Weighted clusters for the spin-1/2 XXZ model in a field on the trellis lattice, J = (1, 0.3, 0.5), Δ = 0.5, h = 0.3

Spins 1/2 sit on the infinite trellis lattice (3³.4²). Its 2D cell has two sites (A1, A2), and A1(1,0) is A1 shifted by (1,0) cells. Each cell's five bonds form three symmetry classes:
class 1, J₁ = 1: A1–A1(1,0), A2–A2(1,0) (making chains)
class 2, J₂ = 0.3: A1–A2, A1–A2(1,0) (making chains)
class 3, J₃ = 0.5: A1–A2(0,1) (making dimers)
H = Σ J (SˣᵢSˣⱼ + SʸᵢSʸⱼ + Δ SᶻᵢSᶻⱼ) − h Σ Sᶻᵢ counts each bond once, with Δ = 0.5, h = 0.3 and ħ = 1. Bound the ground-state energy per site, e.

Bounds are rounded outwards (lower ones down, upper ones up). Unless stated otherwise, gaps and percentages come from the printed numbers.

Let t₁, t₂, t₃ be the means of ⟨SˣSˣ + SʸSʸ⟩ over each class, z₁, z₂, z₃ those of ⟨SᶻSᶻ⟩ over each class and m that of ⟨Sᶻ⟩ over the sites. Then e = t₁ + 0.3 t₂ + 0.25 t₃ + 0.5 z₁ + 0.15 z₂ + 0.125 z₃ − 0.3 m. Let each bond take the field (3/31)|J| from each end. One bond splits by its total Sᶻ, with levels −0.625, 0.375, 7/248, 55/248 in class 1; −0.1875, 0.1125, 21/2480, 33/496 in class 2; −0.3125, 0.1875, 7/496, 55/496 in class 3. Term by term, e ≥ −0.625 − 0.1875 − (1/2) × 0.3125 > −0.9688.

Any state bounds e from above. These repeat a unit along the given cell vectors, perhaps with commuting or disjoint gates on top, so that interval arithmetic can evaluate them on the infinite lattice.
optimized unit | repeated by | e ≤
22 unentangled spins | (5,−1) (1,2) | −0.3237
four spins with 10 commuting gates exp(−iθSᶻSᶻ), one a bond, in local axes | (2,0) (1,−1) | −0.4053
one 16-site cluster | (3,1) (2,−2) | −0.4096
one 16-site cluster joined by one 4-site and two 3-site gates | (3,1) (2,−2) | −0.4195

For Anderson's cluster bound, spread one cell's total couplings, 2 for t₁, 0.6 for t₂, 0.5 for t₃, 1 for z₁, 0.3 for z₂, 0.25 for z₃ and −0.6 for m, over the matching terms in a cluster, to make an operator W. Averaged over its symmetry copies, ⟨W⟩ = 2e in the ground state, so e ≥ λ/2 for its lowest eigenvalue λ. The weights can be tuned, and other terms added with weights that cancel over equivalent places, since neither changes that average. These are six of 50 clusters tried with tuned weights, each the best trade-off of bound and simplicity in its size range, except V, picked as a weaker contrast:
I, A1 with its five neighbours: A1, A2(0,1), A2, A2(1,0), A1(1,0), A1(−1,0)
II, A1 with its five neighbours and two further sites: A1, A2(0,1), A2, A2(1,0), A1(1,0), A1(−1,0), A1(2,0), A1(−2,0)
III, A1 with its five neighbours and four further sites: A1, A2(0,1), A2, A2(1,0), A1(1,0), A1(−1,0), A2(1,1), A2(−1,1), A1(2,0), A1(−2,0)
IV, A1 with its five neighbours and six further sites: A1, A2(0,1), A2, A2(1,0), A1(1,0), A1(−1,0), A2(1,1), A2(−1,1), A2(−1,0), A2(2,0), A1(2,0), A1(−2,0)
V, a class-3 bond with four of its eight neighbours and six further sites: A1, A2(0,1), A2, A1(0,1), A2(1,0), A1(−1,1), A1(0,−1), A1(1,−1), A2(0,2), A2(−1,2), A2(1,−1), A1(−1,2)
VI, A1 with its five neighbours and eight further sites: A1, A2(0,1), A2, A2(1,0), A1(1,0), A1(−1,0), A2(1,1), A2(−1,1), A2(−1,0), A2(2,0), A1(2,0), A1(−2,0), A2(2,1), A2(−2,1)

The table has certified lower bounds on e, with the number of free weights in brackets. The gap is from a row's best bound to the best trial state's energy, relative to that energy's magnitude, 0.4195.
cluster | sites | bonds by class | equal weights | tuned weights | added pair terms | added three-site terms | gap | seconds
I | 6 | 3+4+1 | −0.5776 | −0.4848 (7) | none free | −0.4847 (15) | 16% | 0.4
II | 8 | 5+4+1 | −0.5723 | −0.4642 (10) | −0.4613 (14) | −0.4610 (43) | 9.9% | 1
III | 10 | 7+4+3 | −0.5073 | −0.4484 (15) | −0.4442 (29) | −0.4431 (133) | 5.6% | 18
IV | 12 | 9+8+3 | −0.4913 | −0.4470 (22) | −0.4432 (48) | not run | 5.6% | 12
V | 12 | 4+8+5 | −0.6892 | −0.6376 (9) | −0.6376 (17) | −0.6376 (71) | 52% | 4
VI | 14 | 11+8+5 | −0.4757 | −0.4410 (27) | −0.4391 (71) | not run | 4.7% | 57
On VI, tuned weights close 62% of the gap from −0.4757 and added pair terms 3.4%. The 10 sites of III beat the 12 of V by 0.1945.

Number the sites of II from 1 to 8. Each row's terms share its weight evenly.
for | terms | equal weight | mean in a ground state of that W | tuned weight
t₁ | 1–5, 1–6 | 0.8 | −0.159 | 1.74
t₁ | 3–4 | 0.4 | −0.493 | 0.002
t₁ | 5–7, 6–8 | 0.8 | −0.466 | 0.258
t₂ | 1–3, 1–4 | 0.3 | −0.001 | 0.329
t₂ | 3–6, 4–5 | 0.3 | −0.052 | 0.271
t₃ | 1–2 | 0.5 | −0.442 | 0.5
z₁ | 1–5, 1–6 | 0.4 | −0.049 | 0.663
z₁ | 3–4 | 0.2 | −0.244 | 0.003
z₁ | 5–7, 6–8 | 0.4 | −0.223 | 0.334
z₂ | 1–3, 1–4 | 0.15 | −0.0002 | 0.231
z₂ | 3–6, 4–5 | 0.15 | −0.014 | 0.069
z₃ | 1–2 | 0.25 | −0.205 | 0.25
m | 1 | −0.075 | 0.000 | −0.248
m | 2 | −0.075 | 0.000 | −0.042
m | 3, 4 | −0.15 | 0.000 | −0.013
m | 5, 6 | −0.15 | 0.000 | −0.212
m | 7, 8 | −0.15 | 0.000 | −0.085
Equal weights let t₁ be −0.493 on 3–4 but −0.159 on the equivalent 1–5. Tuning gives these two terms the weights 0.0020 and 0.87, and both means become −0.316 in a mixture of the tuned W's lowest states. For total Sᶻ = −2, −1, 0, 1, 2, W's lowest levels are −0.8448, −0.9282, −0.9283, −0.9282, −0.9278, and no other sector goes below the least of them. With these rounded weights, interval Cholesky factorization proves W ≥ −0.9283, so e ≥ −0.4642.

That optimum still tells apart operators that the lattice makes equivalent. Added terms equalize the sets (a), (b) and (c) in turn, each the best of up to four tried, using three of the four further free weights.
set | added terms | mean just before its turn | weight
(a) | SˣSˣ + SʸSʸ on 1–7, 1–8 | 0.191 | −0.324
(a) | SˣSˣ + SʸSʸ on 5–6 | 0.215 | 0.324
(b) | SˣSˣ + SʸSʸ on 3–5, 4–6 | 0.048 | 0.061
(b) | SˣSˣ + SʸSʸ on 3–8, 4–7 | −0.008 | −0.061
(c) | Sᶻ₃Sᶻ₅, Sᶻ₄Sᶻ₆ | 0.019 | 0.018
(c) | Sᶻ₄Sᶻ₇, Sᶻ₃Sᶻ₈ | −0.013 | −0.018
The 17 earlier weights are now 2.003, 0.005, −0.008, 0.398, 0.202, 0.5, 0.517, 0.004, 0.479, 0.257, 0.043, 0.25, −0.253, −0.041, −0.011, −0.199, −0.096. With this rounding, W ≥ −0.9234, so e ≥ −0.4617, a gain of 0.0025. With unrounded weights, the three steps bring 61%, 30% and 9% of the gain. The table's −0.4613 comes from a separate certificate, with all 14 free weights tuned to seven decimals.

The best lower bound is the table's entry for VI with added pair terms, whose certificate isn't printed. So −0.4391 ≤ e ≤ −0.4195, which is 0.0958 to 0.1154 below the unentangled state's −0.3237. Diagonalizing 16 sites with periods (4,0) (1,−2) gives an uncertified −0.4478, which the lower bound rules out for the infinite lattice.
uncertified mean | optimum of cluster VI | best trial state | difference × coefficient in e
t₁ | −0.3099 | −0.2983 | 0.0116
t₂ | −0.0139 | −0.0011 | 0.0038
t₃ | −0.2072 | −0.2168 | −0.0024
z₁ | −0.1052 | −0.0944 | 0.0054
z₂ | −0.0038 | 0.0019 | 0.0009
z₃ | −0.0414 | −0.0393 | 0.0003
m | 0.0496 | 0.0496 | 0.0000
The last column adds up to 0.0196, which is cluster VI's gap.

Retuning cluster IV, without added terms, at other values of h gives these bounds, beside some of its uncertified means:
h | e ≥ | m
0.1 | −0.4403 | 0.02
0.5 | −0.4608 | 0.09
0.7 | −0.4819 | 0.12
1.1 | −0.5394 | 0.19
Used as a trial state at another h, the original ground state has energy e + (−m)(h − 0.3), which can't be below that row's bound. Since e ≤ −0.4195, h = 1.1 gives m ≤ (−0.5394 + 0.4195)/(−0.8) ≤ 0.150 and h = 0.1 gives m ≥ (−0.4403 + 0.4195)/0.2 ≥ −0.104.